Consistent marginals for the spin-(2, 1) XX chain with single-ion anisotropy

Each cell n ∈ ℤ has spins aₙ and bₙ of lengths 2 and 1 (ħ = 1), and

H = Σₙ [aˣₙbˣₙ + aʸₙbʸₙ + bˣₙaˣₙ₊₁ + bʸₙaʸₙ₊₁ + (aᶻₙ)² + (bᶻₙ)²].

Bound the ground-state energy per cell, e, by requiring a cluster's density matrix to look translation invariant.

Gaps and percentages come from the printed, rounded numbers.

On the consecutive sites a₁, b₁, a₂, b₂ (written a₁…b₂), sharing each term equally among its copies gives

K = (1/2) [aˣ₁bˣ₁ + aʸ₁bʸ₁ + aˣ₂bˣ₂ + aʸ₂bʸ₂ + (aᶻ₁)² + (aᶻ₂)² + (bᶻ₁)² + (bᶻ₂)²] + bˣ₁aˣ₂ + bʸ₁aʸ₂,

whose translates add up to H. The lowest sectors of K begin at −3.4527 for total Sᶻ = 0 (37 states), −3.222 for ±1 (34) and −2.560 for ±2 (27). So e ≥ −3.4527 (bounds are verified and rounded outwards). Averaged over translations, the true state has the same reduced density matrix (marginal) on a₁b₁ and a₂b₂, and minimizing ⟨K⟩ under that condition raises the bound to −3.3547. To see what matters, each row below requires one more operator to have the same mean on all its copies in the cluster. Each was picked for its gain and simplicity, from up to 13 tried at that step.

operator | copies' means in the previous optimal density matrix | e ≥ | part of the full gain so far
(aᶻₙ)² | 0.32, 0.57 | −3.3800 | 74%
(bᶻₙ)² | 0.44, 0.32 | −3.3547 | 100%

The multipliers of these conditions add terms that cancel between translates. Rounded, they give the certificate

K′ = 0.5 (aˣ₁bˣ₁ + aʸ₁bʸ₁) + 0.5 (aˣ₂bˣ₂ + aʸ₂bʸ₂) + bˣ₁aˣ₂ + bʸ₁aʸ₂ + (aᶻ₂)² + (bᶻ₁)².

The lowest sectors of K′ begin at −3.35602 for total Sᶻ = 0, −3.279 for ±1 and −3.026 for ±2. So e ≥ −3.3561. The last row's −3.3547 uses the multipliers before rounding, in a separate certificate.

Matrix-product states of bond dimension χ give e ≤ −3.114 (χ = 2), −3.161 (χ = 4) and −3.168 (χ = 8 to 32). The best product state found has −2.780, so the correlation energy is about 0.388. The table's three lower bounds impose no condition, equal means for the terms of H, and equal marginals. The gap from the third to −3.168 is given relative to the correlation energy.

best cluster tried of each length | states | no condition | terms of H | marginals | gap | time
a₁b₁a₂ | 75 | −3.490 | −3.490 | −3.490 | 83% | 0.05 s
a₁…b₂ | 225 | −3.4527 | −3.3547 | −3.3547 | 48% | 0.1 s
a₁…a₃ | 1125 | −3.344 | −3.280 | −3.280 | 29% | 1 s

Hence −3.280 ≤ e ≤ −3.168. The lower bound comes from the marginals on a₁…a₃, by a separate certificate that is not printed. On a₁…a₃, operators outside H add nothing to the digits of −3.280.

uncertified mean | optimum on 4 spins | on 5 | trial state
aˣₙbˣₙ + aʸₙbʸₙ | −2.131 | −2.098 | −2.057
bˣₙaˣₙ₊₁ + bʸₙaʸₙ₊₁ | −2.131 | −2.098 | −2.057
(aᶻₙ)² | 0.494 | 0.498 | 0.526
(bᶻₙ)² | 0.413 | 0.419 | 0.419

The optimum has entropy under 0.01 bits on a₁…b₂ but 1.66 on a₁b₁, a drop that no translation-invariant state can have. On a₁…a₃ the drop is 1.7 bits.

With coefficient g on O = (aᶻₙ)² + (bᶻₙ)², equal marginals within a₁…a₃ and freshly optimized trial states with χ ≤ 16 give:

g | e ≥ | e ≤ | product state | gap | ⟨O⟩ at the optimum | in the trial state
0.25 | −4.051 | −3.966 | −3.648 | 27% | 1.164 | 1.211
0.5 | −3.773 | −3.678 | −3.333 | 28% | 1.063 | 1.102
1 | −3.280 | −3.168 | −2.780 | 29% | 0.916 | 0.945
1.5 | −2.852 | −2.728 | −2.302 | 29% | 0.799 | 0.821
2 | −2.479 | −2.347 | −1.881 | 28% | 0.692 | 0.697